Raising a lower bound with batches of operators: 5 electrons in 4 orbitals of the radical anion of hydrazoic acid with its H–N1–N2–N3 dihedral at 65°

HN₃⁻, the radical anion of hydrazoic acid (SMILES N=[N+]=[N-], with its heavy atoms numbered from the left), turned about its N1–N2 bond so that the dihedral H–N1–N2–N3 is 65° (from 0°). Bond lengths in Å: N1–N2 1.28; N2–N3 1.21. We keep 5 electrons in 4 localized ROHF/cc-pVDZ orbitals of the doublet, and freeze the other 18. Filled in the mean field: 1 = sp(N1), 2 = π(N2–N3). Half filled: 3 = π*(N2–N3). Empty: 4 = π*(N1–N2–N3).

Let a_p and b_p remove an up and a down electron from orbital p, and E_pq = a_p†a_q + b_p†b_q. Then H = Σ h_pq E_pq + ½ Σ (pq|rs) (E_pq E_rs − δ_qr E_ps) is defined by these rounded integrals, with h_pq = h_qp and (pq|rs) = (qp|rs) = (rs|pq). Any others are set to zero. That can drop small repulsion integrals, apart from their mean field, which we add to h. With that and the rounding, this H is only a model of the active space. Energies are in millihartree.
h11 = −1827, h22 = −1767, h33 = −1507, h44 = −1440, h12 = −75, h13 = −9, h14 = 1, h23 = 1, h24 = 53, h34 = 6
(11|11) = 719, (11|22) = 260, (11|33) = 261, (11|44) = 344, (22|22) = 540, (22|33) = 469, (22|44) = 517, (33|33) = 508, (33|44) = 462, (44|44) = 553
(12|12) = 7, (13|13) = 4, (14|14) = 36, (23|23) = 17, (24|24) = 144, (34|34) = 22
(11|12) = 11, (11|13) = 3, (11|14) = 88, (11|24) = −56, (11|34) = −15, (22|12) = −4, (22|13) = 2, (22|14) = −43, (22|24) = 18, (22|34) = 11, (33|12) = −8, (33|13) = 3, (33|14) = −34, (33|24) = 43, (33|34) = 15, (44|12) = 7, (44|13) = 2, (44|14) = −28, (44|23) = 2, (44|24) = −31, (44|34) = 8
(12|24) = −29, (12|34) = −3, (13|14) = −3, (13|24) = −2, (13|34) = −3, (14|24) = −4, (14|34) = −3, (23|34) = 5, (24|34) = 13

E₀ is the lowest energy of this finite-basis H for 5 electrons with total spin 1/2. ⟨H⟩ is linear in the moments γ_pq = ⟨E_pq⟩ and Γ(pq|rs) = ⟨E_pq E_rs⟩ − δ_qr γ_ps, the spin-free one- and two-electron reduced density matrices (RDMs). As H is real, we can take the state to be real, with γ_pq = γ_qp and Γ(pq|rs) = Γ(rs|pq) = Γ(qp|sr). Minimizing ⟨H⟩ over all values of the moments that meet a chosen set of necessary conditions is a semidefinite program, and gives a lower bound (the variational 2-RDM method, or bootstrap).

Our operators are the excitations E_pq, the triplet excitations M_pq = √6 b_p†a_q, the singlet pairs S_pq = b_q a_p + b_p a_q, the triplet pairs T_pq = √6 a_q a_p, the hole pairs S† and T†, and c_p = √2 a_p and c†. The square roots only clear fractions. Averaging a state over all directions of its spin leaves γ and Γ unchanged, so we always do so, for trial states too. Then γ and Γ determine the averages of our operators' products.

The N-representability conditions that we impose are:
- Sum rules, two for the number of electrons and one for the total spin: Σ γ_pp = 5, Σ_r Γ(pq|rr) = 4γ_pq and Σ Γ(pq|qp) = −4.
- Box bounds: 0 ≤ γ_pp ≤ 2, 0 ≤ Γ(pp|qq) ≤ 4, and any other γ is within ±1 and Γ within ±2.
- ⟨A†A⟩ ≥ 0 for each single operator A above.
- The square O†O has ⟨O†O⟩ ≥ 0 for every real combination O of the operators in a chosen basis, so that their moment matrix ⟨A†B⟩ is positive semidefinite. It has a block for each type of operator, and the constant 1 counts as type E. Complete blocks give the P (S, T), Q (S†, T†) and G (E, M) conditions.

This H is small enough to diagonalize, so we do that first. To make a trial state, we take the main kets of the exact lowest state, and optimize and round their amplitudes. This trial state, which we don't normalize, gives an upper bound. In its kets, pq creates the singlet pair a_p†b_q† + a_q†b_p†, pp creates a_p†b_p†, and a lone p creates a_p†.
ψ = 500|11 22 3⟩ − 77|11 44 3⟩ + 10|11 44 2⟩ − 10|22 44 3⟩ + 9|11 34 2⟩ − 7|12 44 3⟩ − 5|11 22 4⟩ − 4|22 34 1⟩ − 3|11 33 2⟩ − 2|11 24 3⟩ − 2|22 44 1⟩
Its energy is U ≈ −4994.563, and its correlation energy, counted from its first ket, is 24. The orbitals hold 2.00, 1.95, 1.00 and 0.05 electrons. By the gap we mean U minus the lower bound, and by a gain or loss a rise or fall of the lower bound. We also solve with complete blocks beforehand, and use that bound and E₀ to judge our progress and decide when to stop.

We start from 10 operators, and add 14 by a quick search that, after each solve, takes the candidate with the highest estimated gain per operator. That gives this basis:
Complete blocks: S†
Block E: E11, E21, E22, E24, E33, E34, E44
Block M: M12, M13, M22
Block T†: all but T13† and T24†
The bound is then −5020.06.

For a large molecule, one solve for each operator is too slow, so here we add batches of up to 3. A candidate is an operator or small group that would give its block a negative eigenvalue at the minimizer, and its square is that of the lowest eigenvector. In each round we shortlist up to 80 candidates, by cheap estimates that use ψ. Choices are made before rounding, and ties or very near ties are broken arbitrarily. Gains, losses and computed bounds follow from the rounded gaps, so a very small gain or loss shows as zero. Moments, matrix entries, weights and other diagnostics are each rounded from unrounded values, so they can disagree in the last digits, or show as zero when small. Numbers are computed in floating point unless they are called proved. Proved bounds are rounded outwards, and the windows between them come from the printed numbers, as do percentages. By the minimizer we mean the optimal moments, taken near their analytic centre if they aren't unique.

If a square averages to −v at the minimizer, forcing it up to zero should raise the bound by about kv²/2, where k is its stiffness. A new operator often gains more than that, since it allows other squares too. One extra solve gives the stiffness of every square: 1/k = gᵀ(∇²Φ)⁻¹g, where g is the gradient of that average with respect to the independent moments, and Φ = −μ Σ log det is the interior-point solver's barrier, summed over the blocks and scalar inequalities, at the central path's point with μ = gap/200.

Candidates can overlap, if they push the minimizer the same way. With C_ij = g_iᵀ(∇²Φ)⁻¹g_j, the overlap of two is C_ij/√(C_ii C_jj), and a batch's joint estimate is the maximum of w·v − wᵀCw/2 over weights w ≥ 0. We fill batches in several ways: by violation per operator, by estimate per operator, by whatever adds most to the joint estimate per operator, and by estimate within each of the two most promising blocks, if that gives a full batch that is new. To offset the factors √6, we divide the violations in blocks M, T and T† by 3 before comparing them. We then solve again for each batch and keep the best. The gains of single candidates and pairs are shown only for comparison, and the pairs are mostly those with the lowest and highest overlaps.

The dual solution is a certificate: it writes ⟨H⟩ as the bound plus nonnegative terms, such as weighted squares. A term's slack is its value in ψ, so the slacks add up to the gap and show where the bound, or ψ, falls short. In a tight certificate, an operator's square can therefore have a large weight only if the operator nearly annihilates ψ. A certificate's split into squares isn't unique, so squares that we quote in different places can come from different splits.

Round 1. The gap is 25.50.
Slack in each block or other part of the certificate, leaving out any that rounds to zero: box bounds 2.0, single operators 1.2, E 6.4, M 0.3, S† 14.6, T† 1.0.
The candidates in any of the batches:
add | lowest eigenvector of the enlarged matrix | eigenvalue −v | eigenvector's square in ψ | k | kv²/2 | gain
E14 | 0.8 E14 + 0.4 E44 − 0.3 E33 + 0.2 E22 + … | −1.7 | 0.36 | 3.3 | 4.8 | 2.92
E31 | 0.8 E34 + 0.6 E31 − 0.05 E21 + … | −1.6 | 0.41 | 3.7 | 4.7 | 2.04
E41 | 0.7 E44 + 0.6 E41 + 0.3 E22 − 0.2 E33 + … | −1.6 | 0.81 | 2.5 | 3.2 | 2.13
E42 | 0.9 E24 + 0.4 E34 + 0.3 E42 − 0.2 E44 + … | −0.13 | 0.033 | 1300 | 11 | 13.90
E43 | 0.8 E34 + 0.4 E43 + 0.4 E24 + 0.07 E44 + … | −0.20 | 0.17 | 380 | 7.6 | 6.85
S33, S44 | 0.7 S44 + 0.7 S33 | −0.69 | 0.052 | 75 | 18 | 5.94
Some pairs of them:
one | other | overlap | gain from both
E14 | E31 | 0.99 | 3.06
E14 | E41 | 1.00 | 3.25
E14 | E43 | −0.02 | 9.15
E14 | S33, S44 | −0.02 | 8.25
The batches:
filled by | candidates | sum of estimates | joint estimate | gain
most violated | E14; E41; E31 | 12.7 | 4.8 | 3.32
highest estimates | E42; S33, S44 | 29 | 24 | 16.73
best joint estimate | E42; S33, S44 | 29 | 24 | 16.73
block E only | E42; E43; E14 | 23.4 | 16 | 19.48
We keep E14, E42 and E43. To see why E24 and E42 go together, note that E24|11 44 3⟩ = E42|11 22 3⟩. These kets have amplitudes −77 and 500 in ψ, so they cancel in E24 + 0.15 E42. Its square averages to 0.0015 in ψ, against 0.048 for E24 alone. The new certificate has E42 in the square of E24 + 0.3 E33 + 0.18 E42 − 0.15 E11 + …, with weight 157, and its cross terms with E42 supply 57 of the coefficient 144 of Γ(24|24) in ⟨H⟩.

Round 2. The gap is 6.02.
The off-diagonal moments that lower the minimizer's energy most, relative to ψ, are Γ(24|24) = −0.34 (−0.30 in ψ; coefficient 144 in ⟨H⟩, counting every term with this moment), γ24 = −0.045 (−0.021 in ψ; coefficient 106 in ⟨H⟩), Γ(34|34) = −0.11 (0.00 in ψ; coefficient 22 in ⟨H⟩) and Γ(24|33) = −0.047 (−0.021 in ψ; coefficient 86 in ⟨H⟩).
The candidates in any of the batches:
add | eigenvector | −v | in ψ | k | kv²/2 | gain
E23 | 0.7 E23 − 0.5 E24 + 0.5 E34 + 0.2 E44 + … | −0.021 | 0.038 | 340 | 0.07 | 0.34
E32 | 0.8 E34 − 0.5 E33 + 0.3 E22 + 0.2 E32 + … | −0.040 | 0.052 | 180 | 0.14 | 0.58
E41 | 0.7 E14 − 0.7 E24 − 0.1 E42 + 0.05 E41 + … | −0.0045 | 0.0053 | 44000 | 0.45 | 0.55
M11 | 0.7 M11 + 0.5 M22 − 0.5 M12 − 0.1 M13 | −0.010 | 0.0022 | 4700 | 0.24 | 0.47
M21 | 0.7 M22 − 0.6 M12 − 0.3 M21 − 0.1 M13 | −0.015 | 0.0052 | 3300 | 0.37 | 0.57
S22, S33, S44 | 0.7 S44 + 0.7 S33 + 0.1 S22 | −0.21 | 0.002 | 41 | 0.90 | 1.40
S33, S44 | 0.8 S33 + 0.7 S44 | −0.16 | 0.042 | 38 | 0.49 | 0.68
Some pairs of them:
one | other | overlap | gain from both
E23 | E32 | 0.89 | 0.64
E23 | S33, S44 | 0.17 | 0.77
E41 | S22, S33, S44 | −0.07 | 2.17
M11 | M21 | 0.94 | 0.57
The batches:
filled by | candidates | sum of estimates | joint estimate | gain
most violated | S33, S44; E32 | 0.63 | 0.63 | 1.30
highest estimates | E41; M21; M11 | 1.06 | 0.48 | 0.78
best joint estimate | E41; S33, S44 | 0.94 | 1.0 | 1.27
block S only | S22, S33, S44 | 0.90 | 0.93 | 1.40
block E only | E41; E32; E23 | 0.66 | 0.64 | 1.18
We keep S22, S33 and S44. Note that S44|11 44 3⟩ = S22|11 22 3⟩. These kets have amplitudes −77 and 500 in ψ, so they cancel in S44 + 0.15 S22. Its square averages to 0.0048 in ψ, against 0.10 for S44 alone. The new certificate has S22 in the square of S44 + 0.21 S33 + 0.17 S22, with weight 23, and its cross terms with S22 supply 3.2 of the coefficient 17 of Γ(23|23) in ⟨H⟩.

Round 3. The gap is 4.62.
Terms with most slack, taking at most one from each block: the square of S23† − 0.63 S12† − 0.41 S13† + 0.38 S11† + … with weight 28 has 1.5; the square of E24 + 0.98 E34 + 0.5 E33 − 0.45 E11 + … with weight 33 has 1.1.
The candidates in any of the batches:
add | eigenvector | −v | in ψ | k | kv²/2 | gain
E12 | 0.8 E12 + 0.3 E24 + 0.3 E22 − 0.2 E21 + … | −0.0018 | 0.0027 | 28000 | 0.05 | 0.17
E32 | 0.9 E34 − 0.3 E33 + 0.2 E22 + 0.2 E32 + … | −0.040 | 0.046 | 460 | 0.37 | 0.68
E41 | 0.7 E24 − 0.7 E14 + 0.2 E34 − 0.06 E41 + … | −0.0065 | 0.0063 | 30000 | 0.63 | 0.77
M21 | 0.7 M22 − 0.6 M12 − 0.3 M21 − 0.2 M13 | −0.019 | 0.0070 | 2500 | 0.45 | 0.57
M24, M33, M42 | M24 − 0.2 M42 + 0.1 M13 − 0.1 M22 + … | −0.039 | 0.020 | 2100 | 1.6 | 1.76
M44 | 0.7 M44 + 0.7 M22 − 0.3 M13 − 0.09 M12 | −0.014 | 0.0032 | 3500 | 0.34 | 0.54
S12 | S44 + 0.2 S22 + 0.1 S33 − 0.08 S12 | −0.014 | 0.010 | 4500 | 0.44 | 0.56
S23, S34 | 0.8 S34 − 0.5 S33 + 0.4 S44 + 0.2 S23 + … | −0.048 | 0.051 | 120 | 0.14 | 0.57
Some pairs of them:
one | other | overlap | gain from both
E41 | M21 | 0.78 | 0.88
M21 | M24, M33, M42 | −0.28 | 2.39
M21 | S12 | 0.78 | 0.74
M44 | S23, S34 | 0.05 | 0.96
The batches:
filled by | candidates | sum of estimates | joint estimate | gain
most violated | E32; S23, S34 | 0.51 | 0.37 | 1.02
highest estimates | E41; M21; S12 | 1.52 | 0.66 | 0.98
best joint estimate | E41; M44; E32 | 1.34 | 1.9 | 2.04
block M only | M24, M33, M42 | 1.6 | 1.6 | 1.76
block E only | E41; E32; E12 | 1.05 | 1.1 | 1.43
We keep E32, E41 and M44.

Round 4. The gap is 2.583.
Slack by part: single operators 0.18, E 1.16, M 0.21, S 0.11, S† 0.85, T† 0.07.
The candidates in any of the batches:
add | eigenvector | −v | in ψ | k | kv²/2 | gain
M24, M33, M42 | M24 + 0.2 M44 − 0.1 M42 + 0.1 M13 + … | −0.020 | 0.011 | 4600 | 0.92 | 0.882
S11 | S44 + 0.2 S22 + 0.1 S33 + 0.03 S11 | −0.0029 | 0.0036 | 30000 | 0.13 | 0.074
S12 | S44 + 0.2 S22 + 0.1 S33 − 0.05 S12 | −0.0046 | 0.0041 | 12000 | 0.13 | 0.105
S23 | S44 − 0.2 S33 + 0.2 S22 + 0.1 S23 | −0.0086 | 0.0065 | 2300 | 0.085 | 0.148
S34 | 0.9 S44 − 0.4 S34 − 0.2 S33 + 0.1 S22 | −0.0074 | 0.0078 | 190 | 0.005 | 0.010
Some pairs of them:
one | other | overlap | gain from both
M24, M33, M42 | S11 | −0.08 | 0.908
M24, M33, M42 | S23 | 0.14 | 0.918
M24, M33, M42 | S34 | −0.17 | 0.896
S11 | S12 | 0.33 | 0.211
The batches:
filled by | candidates | sum of estimates | joint estimate | gain
most violated | S23; S34; S12 | 0.220 | 0.22 | 0.335
highest estimates | M24, M33, M42 | 0.92 | 0.95 | 0.882
best joint estimate | M24, M33, M42 | 0.92 | 0.95 | 0.882
block S only | S12; S11; S23 | 0.345 | 0.26 | 0.523
We keep M24, M33 and M42. Note that M24|11 44 3⟩ = −M42|11 22 3⟩. These kets have amplitudes −77 and 500 in ψ, so they cancel in M24 − 0.15 M42. Its square averages to 0.0034 in ψ, against 0.14 for M24 alone. The new certificate has M42 in the square of M24 + 0.5 M44 + 0.33 M22 − 0.15 M42 + …, with weight 63, and its cross terms with M42 supply 58 of the coefficient 144 of Γ(24|24) in ⟨H⟩.

Round 5. The gap is 1.701.
Terms with most slack: the square of E24 − 0.45 E11 − 0.33 E14 + 0.31 E22 + … with weight 129 has 0.47; the square of M24 + 0.54 M44 + 0.47 M22 + 0.23 M12 + … with weight 59 has 0.27; the square of S13† − 0.48 S11† + 0.45 S12† − 0.22 S33† + … with weight 36 has 0.21.
Off the diagonal, the energy is lowered most by Γ(11|14) = 0.002 (0.007 in ψ; coefficient 176 in ⟨H⟩), Γ(24|24) = −0.307 (−0.300 in ψ; coefficient 144 in ⟨H⟩) and Γ(14|14) = −0.067 (−0.039 in ψ; coefficient 36 in ⟨H⟩).
The candidates in any of the batches:
add | eigenvector | −v | in ψ | k | kv²/2 | gain
E12 | 0.7 E12 + 0.4 E22 − 0.4 E11 + 0.3 E44 + … | −0.0020 | 0.0025 | 29000 | 0.058 | 0.112
E13 | 0.7 E13 + 0.6 E14 − 0.4 E24 − 0.09 E42 + … | −0.010 | 0.0019 | 3000 | 0.15 | 0.167
E23 | 0.7 E24 − 0.7 E23 − 0.1 E44 + 0.1 E42 + … | −0.018 | 0.010 | 190 | 0.031 | 0.045
M11 | 0.7 M11 + 0.5 M22 − 0.4 M12 − 0.3 M13 + … | −0.0060 | 0.0015 | 5300 | 0.10 | 0.128
M21 | 0.7 M12 − 0.5 M22 + 0.4 M13 + 0.2 M21 + … | −0.0085 | 0.0030 | 2600 | 0.094 | 0.193
M34 | 0.8 M44 + 0.5 M34 + 0.3 M22 + 0.2 M24 + … | −0.041 | 0.022 | 21 | 0.018 | 0.059
M43 | 0.9 M24 − 0.3 M44 − 0.2 M22 − 0.05 M43 + … | −0.0060 | 0.0052 | 4700 | 0.085 | 0.163
S34 | 0.8 S44 − 0.6 S34 + 0.1 S22 − 0.08 S33 | −0.020 | 0.010 | 55 | 0.011 | 0.014
T13† | 0.7 T13† − 0.7 T14† − 0.2 T12† + 0.08 T23† | −0.019 | 0.0007 | 910 | 0.16 | 0.288
Some pairs of them:
one | other | overlap | gain from both
E23 | M34 | 0.93 | 0.181
M11 | M43 | −0.21 | 0.354
M34 | S34 | 0.99 | 0.106
S34 | T13† | −0.54 | 0.364
The batches:
filled by | candidates | sum of estimates | joint estimate | gain
most violated | S34; E23; M34 | 0.060 | 0.030 | 0.207
highest estimates | E13; T13†; M21 | 0.404 | 0.26 | 0.442
best joint estimate | E13; M43; M11 | 0.335 | 0.60 | 0.727
block E only | E13; E12; E23 | 0.239 | 0.28 | 0.462
We keep E13, M11 and M43. Since E13 puts an electron into the nearly full sp(N1), it nearly annihilates ψ, and its square averages to only 0.0006 there. The new certificate has E13 in the square of E14 − 0.41 E24 + 0.17 E13 − 0.09 E42 + …, with weight 109, and its cross terms with E13 supply −3.2 of the coefficient −4 of Γ(13|24) in ⟨H⟩.

Round 6. The gap is 0.974.
Terms with most slack: the square of M24 − 0.46 M11 − 0.4 M22 − 0.23 M44 + … with weight 79 has 0.21; the square of E24 − 0.62 E14 + 0.4 E33 − 0.24 E11 + … with weight 94 has 0.18; the square of S11† + 0.97 S13† − 0.21 S24† − 0.18 S33† + … with weight 40 has 0.14.
Off the diagonal, the energy is lowered most by Γ(24|24) = −0.305 (−0.300 in ψ; coefficient 144 in ⟨H⟩), γ12 = 0.0084 (0.0051 in ψ; coefficient −150 in ⟨H⟩), Γ(14|14) = −0.052 (−0.039 in ψ; coefficient 36 in ⟨H⟩) and Γ(23|34) = −0.048 (−0.020 in ψ; coefficient 10 in ⟨H⟩).
The candidates in any of the batches:
add | eigenvector | −v | in ψ | k | kv²/2 | gain
E23 | 0.8 E14 + 0.6 E23 − 0.09 E24 + 0.04 E44 + … | −0.018 | 0.0081 | 330 | 0.053 | 0.082
M14, M23 | 0.8 M14 + 0.4 M44 + 0.3 M23 + 0.3 M22 + … | −0.012 | 0.0074 | 1100 | 0.079 | 0.142
M41 | M24 − 0.2 M42 − 0.1 M44 + 0.022 M41 + … | −0.0026 | 0.0012 | 43000 | 0.15 | 0.145
T13†, T24† | 0.7 T13† − 0.7 T24† + 0.03 T12† − 0.03 T34† + … | −0.051 | 0.0018 | 130 | 0.17 | 0.297
Some pairs of them:
one | other | overlap | gain from both
E23 | M14, M23 | 0.42 | 0.158
E23 | T13†, T24† | 0.94 | 0.298
M14, M23 | M41 | −0.15 | 0.425
M14, M23 | T13†, T24† | 0.50 | 0.331
The batches:
filled by | candidates | sum of estimates | joint estimate | gain
most violated | E23; T13†, T24† | 0.223 | 0.17 | 0.298
highest estimates | M41; T13†, T24† | 0.32 | 0.37 | 0.444
best joint estimate | M41; T13†, T24† | 0.32 | 0.37 | 0.444
block M only | M41; M14, M23 | 0.229 | 0.27 | 0.425
We keep M41, T13† and T24†.

Round 7. The gap is 0.530.
Terms with most slack: the square of T13† + 0.08 T23† + 0.06 T14† + 0.03 T12† + … with weight 95 has 0.11; the square of M24 − 0.45 M22 − 0.34 M11 − 0.15 M42 + … with weight 80 has 0.09; the square of S11† + 0.26 S13† + 0.14 S14† − 0.05 S24† + … with weight 206 has 0.06.
The candidates in any of the batches:
add | eigenvector | −v | in ψ | k | kv²/2 | gain
M14 | M14 − 0.2 M24 + 0.2 M12 − 0.08 M11 + … | −0.0021 | 0.00075 | 29000 | 0.064 | 0.079
M21 | 0.7 M12 + 0.5 M44 + 0.4 M11 + 0.2 M21 + … | −0.0013 | 0.00071 | 42000 | 0.035 | 0.047
M34 | 0.8 M44 + 0.5 M24 + 0.2 M11 + 0.2 M34 + … | −0.0030 | 0.0037 | 1500 | 0.007 | 0.028
S11 | 0.7 S44 + 0.7 S33 + 0.1 S22 + 0.018 S11 | −0.0011 | 0.0014 | 32000 | 0.019 | 0.010
S11, S12 | 0.8 S44 + 0.6 S33 + 0.1 S22 − 0.022 S12 + … | −0.0020 | 0.00075 | 27000 | 0.054 | 0.019
S11, S34 | 0.8 S44 + 0.5 S33 − 0.3 S34 + 0.1 S22 + … | −0.0029 | 0.0036 | 2100 | 0.009 | 0.020
S12 | 0.7 S33 + 0.7 S44 + 0.1 S22 − 0.02 S12 | −0.00069 | 0.0011 | 34000 | 0.008 | 0.006
S34 | 0.7 S44 + 0.6 S33 − 0.3 S34 + 0.1 S22 | −0.0014 | 0.0039 | 2800 | 0.003 | 0.007
Some pairs of them:
one | other | overlap | gain from both
M14 | M34 | −0.24 | 0.106
M34 | S11, S34 | 0.67 | 0.039
S11 | S12 | 0.88 | 0.019
S11 | S34 | 0.25 | 0.020
The batches:
filled by | candidates | sum of estimates | joint estimate | gain
most violated | S11, S34; M34 | 0.016 | 0.009 | 0.039
highest estimates | M14; M21; S11 | 0.118 | 0.12 | 0.163
best joint estimate | M14; M21; S12 | 0.107 | 0.12 | 0.162
block M only | M14; M21; M34 | 0.106 | 0.12 | 0.197
block S only | S11, S12; S34 | 0.057 | 0.055 | 0.031
We keep M14, M21 and M34. Since M21 puts an electron into the nearly full π(N2–N3), it nearly annihilates ψ, and its square averages to only 0.14 there. The new certificate has M21 in the square of M12 + 0.32 M14 + 0.24 M11 + 0.15 M21 + 0.08 M22 + …, with weight 97, and its cross terms with M21 supply −7.1 of the coefficient −8 of Γ(12|22) in ⟨H⟩.

With 21 operators added, the bound is −4994.896 and the gap is 0.333. We stop here, because little is left to gain in this way.

To judge what completing one block would gain, we can add up kv²/2 over the negative eigenvectors that it would have at the last minimizer:
block | lowest eigenvalue | Σ kv²/2 | gain
E | −0.00077 | 0.030 | 0.037
M | −0.0057 | 0.037 | 0.072
S | −0.0035 | 0.060 | 0.062
T | 0.0006 | 0 | 0.000
Completing every block, which gives all of P, Q and G, would leave a gap of 0.215. Adding the T1 and T2 conditions as well, ⟨O†O + OO†⟩ ≥ 0 for every cubic O, would leave 0.027.

The sum-of-squares certificate for the conditions that we chose, rounded to rational numbers and verified in exact arithmetic, proves E₀ ≥ −4994.896. These are some of its main squares:
weight | operator | slack
156 | S11† + 0.54 S14† + 0.34 S12† + 0.15 S22† + … | 0.021
112 | E24 + 0.36 E14 + 0.26 E33 + 0.15 E42 + … | 0.058
112 | M12 + 0.34 M14 + 0.25 M22 + 0.21 M11 + … | 0.016
106 | S12† + 0.37 S22† − 0.13 S14† + 0.09 S24† + … | 0.014
99 | M24 − 0.38 M14 − 0.16 M42 − 0.16 M11 + … | 0.052
5.3 | S33 + 0.9 S44 + 0.14 S22 | 0.017

With the trial state, we have proved −4994.896 ≤ E₀ ≤ −4994.563, a window of 0.333, or 1.4% of ψ's correlation energy. Our earlier diagonalization gave E₀ ≈ −4994.590, so the lower bound is off by 0.306 and the upper by 0.027.